Making a bootstrap see the offset charge of a Cooper-pair box with Josephson energy −3 cos φ − 0.25 cos 2φ

An island has H = 4(n − g)² + V in units of e²/2C, with V = −3 cos φ − 0.25 cos 2φ and offset charge g = 0.4. The phase has period 2π, and n = −i d/dφ counts Cooper pairs, with no cut-off. Bound the ground energy E₀.

Bounds, including those on the charging energy, ε and the shift, are rounded outwards (lower ones down, upper ones up). Gaps and percentages come from the printed numbers.

The charging energy is 4n² − 3.2n + 0.64. With u = exp(iφ), n − g has the same commutators as n, so squares alone can't prove more than the ground energy at g = 0. But charges are integers, which makes P = n(n − 1) nonnegative.

Subtracting
  0.8n(n − 1)
leaves the charging energy 3.2n² − 2.4n + 0.64, which is at least 0.19 for all real n. Its offset can only raise the energy, so E₀ ≥ 0.19 + min ε, where ε is the local energy of any exp F under 3.2n² + V. Take
  F = 0.74 cos φ − 0.02 cos 2φ
  ∂F = −0.74 sin φ + 0.04 sin 2φ
  ε = −0.87872 − 0.53728 cos φ + 0.37016 cos 2φ − 0.09472 cos 3φ + 0.00256 cos 4φ
A sum of squares proves ε ≥ −1.28, so E₀ ≥ −1.09. On the charge states −1, 0, 1, 2,
  H = [7.84, −1.5, −0.125, 0; −1.5, 0.64, −1.5, −0.125; −0.125, −1.5, 1.44, −1.5; 0, −0.125, −1.5, 10.24],
and the vector (0.18, 1, 0.76, 0.11) gives E₀ ≤ −0.7908.

Level L imposes ⟨O†O⟩ ≥ 0 on products of up to L of V's exponentials, or up to L − 1 and one charge, and ⟨O†PO⟩ ≥ 0 on products of up to L − 1. The duals are checked exactly. The gap is the distance to the best upper bound, relative to the shift E₀(g) − E₀(0) ≈ 0.174.

L | free moments | lower bound without P | with P | gap | seconds
1 | 8 | −1.04 | −1.01 | 1.2 | 0.01
2 | 20 | −0.97158 | −0.79711 | 8.2×10⁻⁴ | 0.02
3 | 32 | −0.9711305 | −0.79696760 | 1.1×10⁻⁷ | 0.04

A trial state with |n| ≤ 30 gives E₀ ≤ −0.79696758. At g = 0, the last bound without P and a similar trial state put E₀(0) in [−0.9711305, −0.97112907], so the shift lies in [0.17416147, 0.17416292]. At level 2 the heaviest term with P is about 1.9 O†PO, with O ≈ 1 − 0.2u − 0.2u⁻¹, rounded to tenths and without any smaller terms.

kept at level 2 (selected cases) | lower bound | part of the full gain
no P | −0.9716 | 0%
only ⟨P⟩ ≥ 0 | −0.9458 | 14.8%
everything | −0.7972 | 100%

The last optimum without P has ⟨n⟩ = g and ⟨n(n − 1)⟩ = −0.061, which no integer charge allows.

As the offset varies:

g | E₀, from level 2 and a trial state
0.1 | [−0.9558, −0.9546]
0.2 | [−0.9110, −0.9096]
0.3 | [−0.85028, −0.84971]
0.5 | [−0.775703, −0.775645]